Closed walks for free fermions on an infinite chain with bonds up to third neighbours

Each site has one fermion mode, and the number of particles is free. H is the sum of h over all shifts of the site numbers. Enclose the ground-state energy per site, e₀, for
  (a) h = (c₁†c₂ − c₁†c₃ − c₁†c₄ + h.c.) − c₁†c₁
  (b) h = (−c₁†c₂ − c₁†c₃ − c₁†c₄ + h.c.) + c₁†c₁
  (c) h = (−c₁†c₂ − c₁†c₃ + c₁†c₄ + h.c.)
  (d) h = (c₁†c₂ + c₁†c₃ − 2c₁†c₄ + h.c.)

Bounds, including intermediate ones, are rounded outwards (lower ones down, upper ones up). Percentages come from the rounded numbers as printed.

(a) Let T be the one-particle matrix, with traces per cell. Filling its negative levels gives e₀ = (tr T − S)/2, with S = tr |T|. S is bounded through the traces of powers of T, which are sums over closed walks. Here tr T = −1. Applied to each site's unit vector, T, T² and T³ give the nonzero amplitudes (with × marking repeats)
  site 1: {−1 ×5, 1 ×2}, {−2 ×2, −1 ×2, 1 ×4, 2 ×2, 7}, {−13, −9 ×2, −8 ×2, −3 ×4, −1 ×2, 2 ×2, 3 ×2, 12 ×2}
Their squared norms add up to tr T² = 7, tr T⁴ = 71 and tr T⁶ = 811. By Hölder's inequality, √((tr T²)³/tr T⁴) ≤ S ≤ √(n tr T²) for n sites. That is √(7³/71) ≤ S ≤ √(1·7), or 2.1979 ≤ S ≤ 2.6458.

By the rows' sums of absolute values, every level has a size x between 0 and 7. Sum over the levels a polynomial that is nonnegative there, and whose only odd power is x:
  (2x − 5)²(7 − x)(x + 12) = −4x⁴ + 411x² − 1805x + 2100, so S ≤ (−4·71 + 411·7 + 2100)/1805 = 13/5 = 2.6
  (x² − 5x + 5)²(x² + 10x + 30) = x⁶ − 35x⁴ + 575x² − 1250x + 750, so S ≤ (811 − 35·71 + 575·7 + 750)/1250 = 2.4808
  x(x − 3)²(7 − x)(13x² + 169x + 600) = −13x⁶ + 934x⁴ − 19953x² + 37800x, so S ≥ (13·811 − 934·71 + 19953·7)/37800 = 839/378 ≥ 2.2195
Finally, e₀ = (−1 − S)/2.

Hence −1.7404 ≤ e₀ ≤ −1.6097, a gap of 12% of the upper bound's depth below the spectrum's mean (at −1/2). A grid of wavevectors gives −1.706 (uncertified).

(b) Here tr T = 1. Applied to each site's unit vector, T, T² and T³ give the nonzero amplitudes
  site 1: {−1 ×6, 1}, {1 ×4, 2 ×4, 3 ×2, 7}, {−16 ×2, −15 ×2, −12 ×2, −6 ×2, −4 ×2, −3 ×6, −1 ×2, 1}
So tr T² = 7, tr T⁴ = 87 and tr T⁶ = 1411. By Hölder's inequality, √(7³/87) ≤ S ≤ √(1·7), or 1.9855 ≤ S ≤ 2.6458.

Now x ≤ 7:
  (2x − 5)²(7 − x)(x + 12) = −4x⁴ + 411x² − 1805x + 2100, so S ≤ (−4·87 + 411·7 + 2100)/1805 = 4629/1805 ≤ 2.5646
  (x² − 6x + 8)²(x² + 12x + 44) = x⁶ − 48x⁴ + 1200x² − 3456x + 2816, so S ≤ (1411 − 48·87 + 1200·7 + 2816)/3456 = 313/128 ≤ 2.4454
Finally, e₀ = (1 − S)/2.

Hence −0.7227 ≤ e₀ ≤ −0.4927, a gap of 23% of the upper bound's depth below the spectrum's mean (at 1/2). A grid of wavevectors gives −0.684.

(c) Here tr T = 0. Applied to each site's unit vector, T, T² and T³ give the nonzero amplitudes
  site 1: {−1 ×4, 1 ×2}, {−2 ×2, −1 ×4, 1 ×2, 2 ×2, 6}, {−9 ×4, −3 ×4, 1 ×2, 5 ×2, 6, 11 ×2}
So tr T² = 6, tr T⁴ = 58 and tr T⁶ = 690. By Hölder's inequality, √(6³/58) ≤ S ≤ √(1·6), or 1.9298 ≤ S ≤ 2.4495.

Now x ≤ 6:
  (2x − 5)²(6 − x)(x + 11) = −4x⁴ + 339x² − 1445x + 1650, so S ≤ (−4·58 + 339·6 + 1650)/1445 = 3452/1445 ≤ 2.3890
  (x² − 5x + 5)²(x² + 10x + 30) = x⁶ − 35x⁴ + 575x² − 1250x + 750, so S ≤ (690 − 35·58 + 575·6 + 750)/1250 = 2.288
  x(x − 3)²(6 − x)(2x² + 24x + 81) = −2x⁶ + 117x⁴ − 2349x² + 4374x, so S ≥ (2·690 − 117·58 + 2349·6)/4374 = 1448/729 ≥ 1.9862
Finally, e₀ = −S/2.

Hence −1.144 ≤ e₀ ≤ −0.9931, a gap of 15% of the upper bound's depth below the spectrum's mean (at 0). A grid of wavevectors gives −1.105.

(d) Here tr T = 0. Applied to each site's unit vector, T, T² and T³ give the nonzero amplitudes
  site 1: {−2 ×2, 1 ×4}, {−4 ×2, −3 ×4, −2 ×2, 2 ×2, 4 ×2, 12}, {−44 ×2, −18, −11 ×2, −8 ×2, 3 ×2, 6 ×2, 9 ×2, 12 ×2, 21 ×4}
So tr T² = 12, tr T⁴ = 260 and tr T⁶ = 6870. By Hölder's inequality, √(12³/260) ≤ S ≤ √(1·12), or 2.5780 ≤ S ≤ 3.4642.

Now x ≤ 8:
  (x − 3)²(8 − x)(x + 14) = −x⁴ + 139x² − 726x + 1008, so S ≤ (−260 + 139·12 + 1008)/726 = 1208/363 ≤ 3.3279
  (x² − 7x + 10)²(x² + 14x + 59) = x⁶ − 68x⁴ + 2211x² − 6860x + 5900, so S ≤ (6870 − 68·260 + 2211·12 + 5900)/6860 ≤ 3.1519
Finally, e₀ = −S/2.

Hence −1.5760 ≤ e₀ ≤ −1.2890, a gap of 22% of the upper bound's depth below the spectrum's mean (at 0). A grid of wavevectors gives −1.494.